Second-order bounds on the spin population of C1 in CH₂CHCHCHNH

C₄H₆N is the planar all-trans zigzag CH₂–CH–CH–CH–NH, numbered 1 to 5 in that order. Its chain bonds lie in the yz plane at ±30° to +y, with the even atoms towards +z, and all its angles are 120°, with the zigzag continued by the H on N5. It has C1–C2 = 1.38, C2–C3 = 1.42, C3–C4 = 1.43, C4–N5 = 1.29, C–H = 1.09 and N–H = 1.01 Å. Ĥ is the Coulomb Hamiltonian of 5 π electrons (32 more are frozen) in 5 orbitals: π₁² π₂² π₃¹ of Hartree–Fock (ROHF) in cc-pVDZ, and the 2 virtual π combinations closest to the STO-3G space. Its rounded integrals define a finite-basis problem, not the continuum one. Energies are in Eh, with totals counted from E(ROHF) = −209.351 Eh. The spin-averaged Fock levels are π₁ −0.471 (34% on C4), π₂ −0.393 (37% on C2), π₃ −0.117 (60% on C3), π₄ 0.257 (28% on C4) and π₅ 0.377. Percentages are uncertified weights of orbitals on atoms and, below, of vectors in excitations i → a of the ROHF determinant (only the largest are listed).

ψ is the lowest of 75 ²A″ states (in Cs), and A is the spin population of C1, n↑ − n↓ on that atom for the largest S_z. Operators are projected on these states. Atomic orbitals are the valence STO-3G functions, projected on the active orbitals and Löwdin-orthogonalized. Enclose ⟨A⟩ in ψ with a width quadratic in the error of the trial states φ: Ritz vectors in the Hartree–Fock determinant's Krylov spaces. A sharp floor under the second level may be used. Bounds are rounded outwards. Widths are taken from the printed bounds; other table entries, intermediate steps and diagnostics use unrounded values.

As exceptions, shares of the width and ratios quoted in the text come from the printed numbers. The bound s on the sine of φ's angle to ψ is rounded up.

The one-electron matrix of n↑ has the rounded eigenvalues 0 (×4), 1. Filling the unrounded ones from either end with 3 up spins and 2 down spins gives A₋ = −1 ≤ A ≤ A₊ = 1. The second ²A″ level (52% π₂ → π₃), rounded down, is β = 0.065. A verified Cholesky factorization of Ĥ − β plus a rank-one term proves that only ψ lies below it (this step needs the whole matrix, and is not timed below). Let E and a be the means in φ, r = (Ĥ − E)φ, σ = ‖r‖ and f = (A − a)φ. By Temple and Eckart, the sine of φ's angle to ψ is at most s = σ/√(σ² + (β − E)²).

For x ⊥ φ, subtracting [Ĥ, |x⟩⟨φ| − |φ⟩⟨x|] from A leaves ⟨A⟩ unchanged since ψ is an eigenstate (the hypervirial theorem). In φ, the mean becomes a′ = a − 2⟨r, x⟩ and the spread ρ = ‖f − Kx‖, where K is Ĥ − E projected off φ. Splitting ψ along and across φ then puts ⟨A⟩ between a′ ∓ 2sρ + s²(A∓ − a′ ∓ 2σ‖x‖), and solving Kx ≈ f removes the term linear in s.

Krylov 6 has E = −0.0652 and σ = 0.008642, so s = 0.008642/√(0.008642² + 0.1302²) ≈ 0.0663. It has a = 0.39681, ‖f‖ = 0.5932 and ⟨r, f⟩ = −0.000725. On f, K has mean 0.17078 and root mean square 0.19626, so the best multiple is x = (0.17078/0.19626²) f = 4.43 f, with ρ = 0.5932×√(1 − (0.17078/0.19626)²) ≈ 0.292. With x minimizing ρ among m vectors f, Kf, …:
m | ms | ρ | ‖x‖ | a′ | 2sρ | lower | upper
0 | – | 0.593 | 0 | 0.39681 | 0.0785 | 0.31 | 0.48
1 | 0.3 | 0.292 | 2.63 | 0.40323 | 0.0387 | 0.358 | 0.445
2 | 1 | 0.116 | 3.76 | 0.40723 | 0.0154 | 0.385 | 0.426
4 | 2 | 0.0428 | 4.02 | 0.40901 | 0.00566 | 0.396 | 0.418
8 | 3 | 0.00547 | 4.09 | 0.40843 | 0.000724 | 0.401 | 0.413
16 | 4 | 2.81×10⁻⁶ | 4.09 | 0.40839 | 3.73×10⁻⁷ | 0.4019 | 0.4113

At m = 16 the bounds are 0.40839 − 3.73×10⁻⁷ − 0.00438×(1.408 + 0.071) and 0.40839 + 3.73×10⁻⁷ + 0.00438×(0.592 + 0.071). The two terms in ρ are then 0.0079% of the width, against 92% at m = 0. The last x is 42% π₂ → π₃, 20% π₃ → π₄ and 8.0% π₂ → π₅, and its largest contributions to a′ − a are 0.011 (π₂ → π₃), 0.0056 (π₃ → π₅) and −0.0045 (π₂ → π₄).

Diagonalization gives 0.40829, from which these errors are counted. Each row uses the first m within 15% of its best width, and the last column divides its width by 0.168, the distance from ROHF's 0.240 to the uncertified true 0.408 (A₋ or A₊ marks a bound no better than that):
φ | dimension | σ | s | error of a | of the last a′ | width at m = 0 | m used | lower | upper | relative width
ROHF | 1 | 0.205 | 0.954 | −0.17 | 0.080 | 2.0 | 0 | A₋ | A₊ | 12
Krylov 2 | 2 | 0.0782 | 0.543 | −0.11 | 0.0085 | 1.8 | 4 | −0.3 | 0.9 | 7.1
Krylov 4 | 4 | 0.0223 | 0.171 | −0.050 | 0.0019 | 0.47 | 8 | 0.362 | 0.436 | 0.44
Krylov 6 | 6 | 0.00864 | 0.0663 | −0.011 | 9.5×10⁻⁵ | 0.17 | 16 | 0.4019 | 0.4113 | 0.056
Krylov 8 | 8 | 0.00195 | 0.0150 | −0.0028 | −1.3×10⁻⁶ | 0.037 | 16 | 0.40797 | 0.40843 | 0.0027

For ROHF the commutator gains less than 15%. From Krylov 2 to Krylov 8, s falls 36-fold, the plain width 49-fold and the corrected one 2600-fold. The ROHF value, 0.239836, is first excluded by Krylov 4, and Krylov 8 proves that correlation in this space raises ⟨A⟩ by 0.16813 to 0.16860. ⟨A⟩ is positive, as Krylov 4 is the first to prove. Of the uncertified shift, 0.168, changes of spin occupation (chiefly π₁ +0.021, π₂ +0.026, π₃ −0.090, π₄ +0.025 and π₅ +0.017) supply −0.004. The other 0.172 is off-diagonal, A_pq times the spin density matrix, with its largest terms from π₂–π₄ (2×0.274×0.168 ≈ 0.092), π₁–π₅ (2×0.0990×0.126 ≈ 0.025) and π₂–π₅ (2×0.205×0.0517 ≈ 0.021).

Changing C1–C2 from 1.38 Å, with new orbitals, Krylov 8 gives:
C1–C2 | ROHF | range | s | m | ρ | a′ | lower | upper
1.20 Å | 0.13 | [−1, 1] | 0.018 | 16 | 1.8×10⁻⁶ | 0.22599 | 0.22561 | 0.22624
1.50 Å | 0.81 | [−1, 1] | 0.032 | 16 | 2.5×10⁻⁶ | 0.6983 | 0.6966 | 0.6987
1.70 Å | 0.93 | [−1, 1] | 0.031 | 8 | 0.0016 | 0.8917 | 0.8898 | 0.8920

So ⟨A⟩ rises at each step from 1.20 Å to 1.70 Å.